²⁰⁴Pb in the i13/2–p3/2–f5/2–p1/2 shell model with a surface delta force, spin 0

²⁰⁴Pb is modelled as 22 neutrons outside an inert ¹⁸²Pb core, in the finite basis of the orbits 0i13/2, 2p3/2, 1f5/2 and 2p1/2 at ε = 0, 0.7, 1 and 1.6 MeV. They interact only through the surface delta force −4πA δ(Ω₁₂), with all radial integrals set to 1 and A = 0.15 MeV. Bound E, the lowest of the 23 levels with spin I = 0 and either parity.

Bounds are rounded outwards (lower ones down, upper ones up). Gaps come from the printed numbers.

Some diagonal elements of the interaction V, in MeV:
p3/2–p3/2, J = 0, 2: −0.30, −0.06
p3/2–f5/2, J = 1…4: 0, −0.05, 0, −0.17
p3/2–p1/2, J = 1, 2: 0, −0.12
f5/2–f5/2, J = 0, 2, 4: −0.45, −0.10, −0.04
f5/2–p1/2, J = 2, 3: −0.18, 0
p1/2–p1/2, J = 0: −0.15
Between J = 0 pairs in i13/2, p3/2, f5/2, p1/2, V ≈ [−1.05, −0.56, −0.69, −0.40; −0.56, −0.30, −0.37, −0.21; −0.69, −0.37, −0.45, −0.26; −0.40, −0.21, −0.26, −0.15].

Average over all determinants of (i13/2)¹⁴ (p3/2)⁴ (f5/2)⁴. Pair counts times means of the unrounded V are 91·(−0.0808) for i13/2–i13/2, 56·(−0.0750) for i13/2–p3/2, 56·(−0.0750) for i13/2–f5/2, 6·(−0.1000) for p3/2–p3/2, 16·(−0.0750) for p3/2–f5/2 and 6·(−0.0900) for f5/2–f5/2. With Σε = 6.8, this centroid, taken without regard to spin, is −11.29.

H is the sum over 231 pairs of V + (ε₁ + ε₂)/21, whose lowest eigenvalues are at least −1.908 (J = 0⁺), −0.708 (J = 2⁺), −0.309 (J = 4⁺), −0.274 (J = 5⁻), −0.263 (J = 7⁻), −0.187 (J = 9⁻), −0.091 (J = 6⁺), −0.063 (J = 8⁺) and −0.043 (J = 10⁺). So E ≥ 231·(−1.908) ≥ −440.75. By Yang's bound one pair state holds at most 22·6/(2·26) = 33/13 pairs, so filling the multiplets gives E ≥ (33/13)·(−1.908) + (165/13)·(−0.708) + (297/13)·(−0.309) + (363/13)·(−0.274) + (495/13)·(−0.263) + (627/13)·(−0.187) + 33·(−0.091) + (561/13)·(−0.063) + (33/13)·(−0.043) ≥ −53.41.

Minimizing ⟨H⟩ over two-body density matrices that obey necessary conditions gives a lower bound. Coupled to good angular momentum, the matrix has 67 entries, with ⟨I²⟩ = 0. D, Q and G require ⟨O†O⟩ ≥ 0 for O = aa, a†a† and a†a, and T1 and T2 require ⟨O†O + OO†⟩ ≥ 0 for a†a†a† and a†a†a, in blocks labelled by the rank and parity of O. Where a row's optimum clearly violates a block not yet imposed, one is named.
conditions | blocks, largest size | E ≥ | gap | violated eigenvalue | time
D | 15, 6 | −266.2825 | 20085% | G(1⁺): −22 | 20 ms
DQ | 30, 6 | −16.9531 | 348% | G(1⁺): −1.1 | 40 ms
DG | 35, 9 | −12.7724 | 17% | Q(0⁺): −0.57 | 70 ms
DQG | 50, 9 | −12.5792 | 2.1% | T2(5/2⁻): −0.019 | 90 ms
+T1 | 80, 16 | −12.5792 | 2.1% | T2(5/2⁻): −0.019 | 0.2 s
+T2 | 115, 50 | −12.5565 | 0.25% | – | 1 s
From above, seniority 0 (9 states, 4 ms) gives −12.5485 and diagonalization in the better parity sector (534 states, 0.1 s) gives −12.5533. So −12.5565 ≤ E ≤ −12.5533 MeV, with the lower bound from the +T2 row, whose own certificate isn't printed. Gaps to that upper bound are shares of 1.2633 MeV, the trial state's gain below the centroid.

In the trial state, the DQG certificate's squares make up its gap of 0.0259 MeV (Q 61%, G 39%). Of its 20 G blocks, these matter most. Listed, from unrounded values, are the lowest eigenvalue at the DQ optimum, the MeV lost if the block is dropped, its squares' value in the trial state, and the main transitions in its leading square (where that is well determined).
block | eigenvalue | loss | value | transitions
(1⁺) | −1.10 | 0.61 | <0.001 | –
(3⁺) | −0.61 | 0.11 | 0.001 | 97% i13/2→i13/2
(2⁺) | −0.61 | 0.0070 | 0.004 | 51% p1/2→f5/2, 37% p1/2→p3/2, 6% f5/2→p1/2

The orbits' occupations (uncertified), and the number of pairs in the fullest J = 0 state:
optimum | i13/2 | p3/2 | f5/2 | p1/2 | pairs
DQ | 12.89 | 3.32 | 4.89 | 0.90 | 5.60
DQG | 13.48 | 3.57 | 4.47 | 0.49 | 2.02
+T1 | 13.48 | 3.57 | 4.47 | 0.49 | 2.02
+T2 | 13.49 | 3.54 | 4.49 | 0.49 | 2.01
seniority 0 | 13.48 | 3.54 | 4.50 | 0.49 | 2.02
diagonalization | 13.49 | 3.54 | 4.49 | 0.48 | 2.02

The lowest level of each of these spins, with the same H, has these two lower bounds and upper bound:
I | DQG | +T2 | E ≤
0 | −12.58 | −12.56 | −12.55
2 | −12.55 | −12.52 | −11.74
4 | −12.47 | −12.39 | −11.51
6 | −12.30 | −12.16 | −10.47
8 | −11.99 | −11.79 | −10.46
10 | −11.57 | −11.29 | −9.93
Above the I = 0 level, I = 2 lies at 0.03 to 0.82, I = 4 lies at 0.16 to 1.05 and I = 6 lies at 0.39 to 2.09 MeV, and I = 8 and 10 lie above it too.